Lehmann's and Ritz's bounds from two functions for a quadratic-plus-sextic potential in two dimensions

(a) A particle in two dimensions has H = −∇² + V with V = r⁶/10 + r²/4 (ħ²/2m = 1). E₀ < E₁ < … are its levels among radial states. Enclose E₀ and E₁ with 2 × 2 matrices.
(b) As in (a), with V = r⁶/5 + r²/4.
(c) As in (a), with V = 2r⁶ + r²/4.

Bounds, including those on roots, are rounded outwards (lower ones down, upper ones up). Percentage gaps come from the rounded numbers as printed.

(a) Here ∇²ψ = ψ″ + ψ′/r, with weight r.

The harmonic potential V₀ = 9r²/4 has levels eₙ = (3/2)(4n + 2). Since
  V − V₀ + 7/2 = r⁶/10 − 2r² + 7/2 = (r² − 5/2)²(r²/10 + 7/16) + (1/16)(r² − 7/2)² ≥ 0
min–max gives E₂ ≥ 15 − 7/2 = 23/2.

Put K = H − 23/2, and take χ₁ = φ = e^(−r²) and χ₂ = r²φ. Then Kχ₁ = (r⁶/10 − 15r²/4 − 15/2)φ and Kχ₂ = (r⁸/10 − 15r⁴/4 + r²/2 − 4)φ. Averaging over the normalized φ², ⟨rⁿ⁺²⟩/⟨rⁿ⟩ = (n + 2)/4, so ⟨r²⟩ = 1/2, ⟨r⁴⟩ = 1/2, ⟨r⁶⟩ = 3/4, ⟨r⁸⟩ = 3/2, ⟨r¹⁰⟩ = 15/4, ⟨r¹²⟩ = 45/4, ⟨r¹⁴⟩ = 315/8 and ⟨r¹⁶⟩ = 315/2. Then
  A₁₁ = (χ₁, Kχ₁) = ⟨r⁶/10 − 15r²/4 − 15/2⟩ = 3/40 − 15/8 − 15/2 = −93/10
  A₁₂ = (χ₁, Kχ₂) = ⟨r⁸/10 − 15r⁴/4 + r²/2 − 4⟩ = 3/20 − 15/8 + 1/4 − 4 = −219/40
  A₂₂ = (χ₂, Kχ₂) = ⟨r¹⁰/10 − 15r⁶/4 + r⁴/2 − 4r²⟩ = 3/8 − 45/16 + 1/4 − 2 = −67/16
  B₁₁ = (Kχ₁, Kχ₁) = ⟨r¹²/100 − 3r⁸/4 − 3r⁶/2 + 225r⁴/16 + 225r²/4 + 225/4⟩ = 9/80 − 9/8 − 9/8 + 225/32 + 225/8 + 225/4 = 14283/160
  B₁₂ = (Kχ₁, Kχ₂) = ⟨r¹⁴/100 − 3r¹⁰/4 − 7r⁸/10 + 1093r⁶/80 + 105r⁴/4 + 45r²/4 + 30⟩ = 63/160 − 45/16 − 21/20 + 3279/320 + 105/8 + 45/8 + 30 = 17769/320
  B₂₂ = (Kχ₂, Kχ₂) = ⟨r¹⁶/100 − 3r¹²/4 + r¹⁰/10 + 1061r⁸/80 − 15r⁶/4 + 121r⁴/4 − 4r² + 16⟩ = 63/40 − 135/16 + 3/8 + 3183/160 − 45/16 + 121/8 − 2 + 16 = 1271/32
and the overlaps are S = [[1, 1/2], [1/2, 1/2]]. A is negative definite, with determinant 14349/1600.

Write E = 23/2 − s. Ritz's det(A + sS) = 0 is 400s² − 5380s + 14349 = 0, with roots of at least 9.783 and 3.666. Lehmann's det(B + sA) = 0 is 306112s² − 4613608s + 15778833 = 0, with roots of at most 9.826 and 5.247. The latter is Ritz's method for 1/K on the vectors Kχ, and gives lower bounds on E₀ and E₁, since K has no third negative level.

So 1.674 ≤ E₀ ≤ 1.717 and 6.253 ≤ E₁ ≤ 7.834, gaps of 0.79% and 29% of the numerical spacing. The uncertified numerical values are 1.6972 and 7.1494.

(b) The harmonic potential V₀ = 4r² has levels eₙ = 2(4n + 2). Since
  V − V₀ + 25/4 = r⁶/5 − 15r²/4 + 25/4 = (r² − 5/2)²(r²/5 + 1) ≥ 0
min–max gives E₂ ≥ 20 − 25/4 = 55/4.

Put K = H − 55/4, and take χ₁ = φ = e^(−r²) and χ₂ = r²φ. Then Kχ₁ = (r⁶/5 − 15r²/4 − 39/4)φ and Kχ₂ = (r⁸/5 − 15r⁴/4 − 7r²/4 − 4)φ. Averaging over the normalized φ², ⟨rⁿ⁺²⟩/⟨rⁿ⟩ = (n + 2)/4, so ⟨r²⟩ = 1/2, ⟨r⁴⟩ = 1/2, ⟨r⁶⟩ = 3/4, ⟨r⁸⟩ = 3/2, ⟨r¹⁰⟩ = 15/4, ⟨r¹²⟩ = 45/4, ⟨r¹⁴⟩ = 315/8 and ⟨r¹⁶⟩ = 315/2. Then
  A₁₁ = (χ₁, Kχ₁) = ⟨r⁶/5 − 15r²/4 − 39/4⟩ = 3/20 − 15/8 − 39/4 = −459/40
  A₁₂ = (χ₁, Kχ₂) = ⟨r⁸/5 − 15r⁴/4 − 7r²/4 − 4⟩ = 3/10 − 15/8 − 7/8 − 4 = −129/20
  A₂₂ = (χ₂, Kχ₂) = ⟨r¹⁰/5 − 15r⁶/4 − 7r⁴/4 − 4r²⟩ = 3/4 − 45/16 − 7/8 − 2 = −79/16
  B₁₁ = (Kχ₁, Kχ₁) = ⟨r¹²/25 − 3r⁸/2 − 39r⁶/10 + 225r⁴/16 + 585r²/8 + 1521/16⟩ = 9/20 − 9/4 − 117/40 + 225/32 + 585/16 + 1521/16 = 21429/160
  B₁₂ = (Kχ₁, Kχ₂) = ⟨r¹⁴/25 − 3r¹⁰/2 − 23r⁸/10 + 1061r⁶/80 + 345r⁴/8 + 513r²/16 + 39⟩ = 63/40 − 45/8 − 69/20 + 3183/320 + 345/16 + 513/32 + 39 = 25293/320
  B₂₂ = (Kχ₂, Kχ₂) = ⟨r¹⁶/25 − 3r¹²/2 − 7r¹⁰/10 + 997r⁸/80 + 105r⁶/8 + 529r⁴/16 + 14r² + 16⟩ = 63/10 − 135/8 − 21/8 + 2991/160 + 315/32 + 529/32 + 7 + 16 = 8779/160
and the overlaps are S = [[1, 1/2], [1/2, 1/2]]. A is negative definite, with determinant 48177/3200.

Write E = 55/4 − s. Ritz's det(A + sS) = 0 is 800s² − 13520s + 48177 = 0, with roots of at least 11.793 and 5.106. Lehmann's det(B + sA) = 0 is 171296s² − 3086568s + 12529435 = 0, with roots of at most 11.843 and 6.177.

So 1.907 ≤ E₀ ≤ 1.957 and 7.573 ≤ E₁ ≤ 8.644, gaps of 0.78% and 17% of the numerical spacing. The uncertified numerical values are 1.9401 and 8.3527.

(c) The harmonic potential V₀ = 16r² has levels eₙ = 4(4n + 2). Since
  V − V₀ + 137/8 = 2r⁶ − 63r²/4 + 137/8 = 2r²(r² − 3/2)² + 6(r² − 27/16)² + 5/128 ≥ 0
min–max gives E₂ ≥ 40 − 137/8 = 183/8.

Put K = H − 183/8, and take χ₁ = φ = e^(−2r²) and χ₂ = r²φ. Then Kχ₁ = (2r⁶ − 63r²/4 − 119/8)φ and Kχ₂ = (2r⁸ − 63r⁴/4 + 9r²/8 − 4)φ. Averaging over the normalized φ², ⟨rⁿ⁺²⟩/⟨rⁿ⟩ = (n + 2)/8, so ⟨r²⟩ = 1/4, ⟨r⁴⟩ = 1/8, ⟨r⁶⟩ = 3/32, ⟨r⁸⟩ = 3/32, ⟨r¹⁰⟩ = 15/128, ⟨r¹²⟩ = 45/256, ⟨r¹⁴⟩ = 315/1024 and ⟨r¹⁶⟩ = 315/512. Then
  A₁₁ = (χ₁, Kχ₁) = ⟨2r⁶ − 63r²/4 − 119/8⟩ = 3/16 − 63/16 − 119/8 = −149/8
  A₁₂ = (χ₁, Kχ₂) = ⟨2r⁸ − 63r⁴/4 + 9r²/8 − 4⟩ = 3/16 − 63/32 + 9/32 − 4 = −11/2
  A₂₂ = (χ₂, Kχ₂) = ⟨2r¹⁰ − 63r⁶/4 + 9r⁴/8 − 4r²⟩ = 15/64 − 189/128 + 9/64 − 1 = −269/128
  B₁₁ = (Kχ₁, Kχ₁) = ⟨4r¹² − 63r⁸ − 119r⁶/2 + 3969r⁴/16 + 7497r²/16 + 14161/64⟩ = 45/64 − 189/32 − 357/64 + 3969/128 + 7497/64 + 14161/64 = 45905/128
  B₁₂ = (Kχ₁, Kχ₂) = ⟨4r¹⁴ − 63r¹⁰ − 55r⁸/2 + 3841r⁶/16 + 3465r⁴/16 + 2961r²/64 + 119/2⟩ = 315/256 − 945/128 − 165/64 + 11523/512 + 3465/128 + 2961/256 + 119/2 = 57299/512
  B₂₂ = (Kχ₂, Kχ₂) = ⟨4r¹⁶ − 63r¹² + 9r¹⁰/2 + 3713r⁸/16 − 567r⁶/16 + 8145r⁴/64 − 9r² + 16⟩ = 315/128 − 2835/256 + 135/256 + 11139/512 − 1701/512 + 8145/512 − 9/4 + 16 = 20483/512
and the overlaps are S = [[1, 1/4], [1/4, 1/8]]. A is negative definite, with determinant 9105/1024.

Write E = 183/8 − s. Ritz's det(A + sS) = 0 is 64s² − 1720s + 9105 = 0, with roots of at least 19.626 and 7.248. Lehmann's det(B + sA) = 0 is 776960s² − 23397680s + 159304353 = 0, with roots of at most 19.714 and 10.401.

So 3.161 ≤ E₀ ≤ 3.249 and 12.474 ≤ E₁ ≤ 15.627, gaps of 0.79% and 28% of the numerical spacing. The uncertified numerical values are 3.2146 and 14.4123.